Electrons at fillings 1/5, 4/11 and 5/7 of the n = 1 Landau level, near a stronger dielectric

Spin-polarized electrons on the infinite plane are confined to the n = 1 Landau level, with ν particles per flux quantum. Lengths are in magnetic lengths ℓ, and energies in e²/ℓ. A half-space with 3 times the host's permittivity begins at distance 1, which gives each unit charge an image −0.5. The pair potential is v(r) = 1/r − 0.5/√(r² + 4), with transform v̂(k) = 2π(1 − 0.5 exp(−2k))/k. The level's form factor is F = 1 − (1/2)x, with x = k². We bound ε, the least interaction energy per particle less the uniform mean field, in this projected model.

Bounds are rounded outwards: lower ones and their terms down, and upper ones (the trial states' energies) up. Gaps and percentages come from the printed numbers.

The guiding centres Rⱼ have a structure factor s = ⟨|Σⱼ exp(ik·Rⱼ)|²⟩/N ≥ 0, averaged over angles and without the mean density's peak. Write x = k² and [f] = ∫s f exp(−x/2) dx. A particle has on average aₘ = 2ν − 2(−1)ᵐ + [Lₘ] ≥ 0 partners of relative angular momentum m, with Laguerre's Lₘ(x). The statistics make aₘ = 0 for even m. Pairs of holes can't be negative in number either, so aₘ ≥ 8 − 4/ν for odd m. With U = (1 − (1/2)x)² v̂/(4π), ε = ε₀ + [U]/2, where ε₀ = −½∫U exp(−x/2) dx = −0.38394, rounded down. Since s ≥ 0, any W ≤ U has [W] ≤ [U]. A certificate is a W whose moment the constraints bound from below. Interval arithmetic proves each inequality for all x > 0.

Those are the pair constraints. For three-fermion operators O, ⟨O†O + OO†⟩ ≥ 0 gives matrix conditions on the same unknowns. T2 is for a pair with odd m and a hole with angular momentum j about it, up to some m + j. Its diagonal is aₘ/4 + [ψ] ≥ 1, where ψ = 2(i!/(i + l)!) xˡ Lᵢ⁽ˡ⁾(x)² exp(−x/2), i = min(m, j) and l = |m − j|. T1 is for three particles, up to some total angular momentum, and starts with 3a₁ + a₃ ≥ 16 − 16/(3ν).

ν = 1/5.
W = 0.15L₀ + 0.033L₁ + 0.113L₂ + 0.021L₃ = 0.317 − 0.322x + 0.176x²/2 − 0.021x³/6 ≤ U

x | 0.5 | 1 | 1.8 | 4 | 7.6 | 10 | 15
U | 0.3494 | 0.1165 | 0.0036 | 0.2477 | 1.419 | 2.528 | 5.453
W | 0.1776 | 0.0795 | 0.0021 | 0.2130 | 1.416 | 2.397 | 3.475

So [W] = 0.418 − 0.634ν + 0.033a₁ + 0.021a₃, and ε ≥ −0.38394 + 0.14560 = −0.23834.

ν = 4/11. Use T2 for m = 1 and j = 2, with ψ = x(2 − x)² exp(−x/2). The optimum with pair constraints alone violates it, with a₁/4 + [ψ] = 0.737.
W = 0.096L₀ + 0.007525L₁ + 0.0863L₂ + 0.0068L₃ + 0.0301ψ = 0.196625 − 0.200525x + 0.1067x²/2 − 0.0068x³/6 + 0.0301ψ ≤ U

x | 0.5 | 1 | 2 | 4 | 6.3 | 12.2
U | 0.3494 | 0.1165 | 0 | 0.2477 | 0.9178 | 3.722
W | 0.1359 | 0.0666 | −0.0001 | 0.2408 | 0.9176 | 3.719

So [W] = 0.36605 − 0.39325ν + 0.0068a₃ + 0.0301(a₁/4 + [ψ] − 1), and ε ≥ −0.38394 + 0.11152 = −0.27242.

ν = 5/7.
W = 0.1054L₀ + 0.0035L₁ + 0.0984L₂ + 0.0137L₃ = 0.221 − 0.2414x + 0.1395x²/2 − 0.0137x³/6 ≤ U

x | 0.5 | 1 | 2.2 | 4 | 8.5 | 15
U | 0.3494 | 0.1165 | 0.0033 | 0.2477 | 1.809 | 5.453
W | 0.1175 | 0.0471 | 0.0032 | 0.2253 | 1.806 | 4.588

So [W] ≥ 0.09876 + 0.0035(a₁ − 12/5) + 0.0137(a₃ − 12/5), and ε ≥ −0.38394 + 0.04938 = −0.33456.

Upper bounds come from Hartree–Fock states. Uniform occupation gives νε₀, and each density wave adds its direct energy less its exchange. One crystal that converged poorly is left out.

State | ν = 1/5 | ν = 4/11 | ν = 5/7
uniform occupation | −0.0767 | −0.1396 | −0.2742
stripes | −0.1825 (period 5.3) | −0.2355 (period 5) | −0.3155 (period 5)
triangular Wigner crystal | −0.2084 | −0.2400 | −0.3217 (of holes)
triangular crystal of 2-particle bubbles | −0.1644 | −0.2418 | −0.3159 (of holes)
triangular crystal of 3-particle bubbles | – | −0.2202 | –

Optimized lower bounds follow, first from the pair constraints up to a given m, and last with one group of them left out.

Constraints | ν = 1/5 | ν = 4/11 | ν = 5/7 | Time
s ≥ 0 alone | −0.3840 | −0.3840 | −0.3840 | –
m ≤ 1 | −0.3840 | −0.3840 | −0.3840 | 0.04 s
m ≤ 3 | −0.2371 | −0.2766 | −0.3345 | 0.06 s
m ≤ 5 | −0.2254 | −0.2762 | −0.3336 | 0.08 s
m ≤ 7 | −0.2238 | −0.2759 | −0.3333 | 0.07 s
m ≤ 11 | −0.2238 | −0.2756 | −0.3331 | 0.1 s
m ≤ 15 | −0.2236 | −0.2755 | −0.3330 | 0.1 s
m ≤ 19 | −0.2234 | −0.2754 | −0.3330 | 0.2 s
pairs and T1 to 15 | −0.2234 | −0.2747 | −0.3330 | 0.3 s
pairs and T2 to 4 | −0.2234 | −0.2722 | −0.3330 | 0.2 s
pairs and T2 to 10 | −0.2230 | −0.2662 | −0.3307 | 0.7 s
pairs and T1 to 15 and T2 to 16 | −0.2216 | −0.2636 | −0.3295 | 1.4 s
m ≤ 19 without the statistics' zeros | −0.2236 | −0.2758 | −0.3334 | –
m ≤ 19 without aₘ ≥ 0 | −0.2567 | −0.2827 | −0.3330 | –
m ≤ 19 without hole pairs | – | – | −0.3385 | –

With gaps relative to the best trial state's gain over uniform occupation:
At ν = 1/5, −0.2216 ≤ ε ≤ −0.2084 (10%); T1 and T2 close 12% of the gap that pairs leave.
At ν = 4/11, −0.2636 ≤ ε ≤ −0.2418 (21%); T1 and T2 close 35% of the gap that pairs leave.
At ν = 5/7, −0.3295 ≤ ε ≤ −0.3217 (16%); T1 and T2 close 31% of the gap that pairs leave.

The first amplitudes at the relaxations' optima are uncertified, and 0 means under 0.0005.

m | 1 | 3 | 5 | 7
pseudopotential Vₘ | 0.272 | 0.197 | 0.132 | 0.105
ν = 1/5: aₘ with pair constraints | 0 | 0 | 0 | 0.83
with T1 and T2 | 0 | 0 | 0.29 | 1.27
in the best trial state | 0.01 | 0.17 | 0.71 | 1.38
ν = 4/11: aₘ with pair constraints | 0.36 | 0 | 5.08 | 1.56
with T1 and T2 | 0.83 | 0.03 | 2.94 | 1.64
in the best trial state | 1.07 | 0.58 | 1.37 | 1.85
ν = 5/7: aₘ with pair constraints | 2.40 | 2.40 | 3.49 | 3.83
with T1 and T2 | 2.49 | 2.40 | 3.48 | 2.92
in the best trial state | 2.45 | 2.76 | 3.12 | 3.10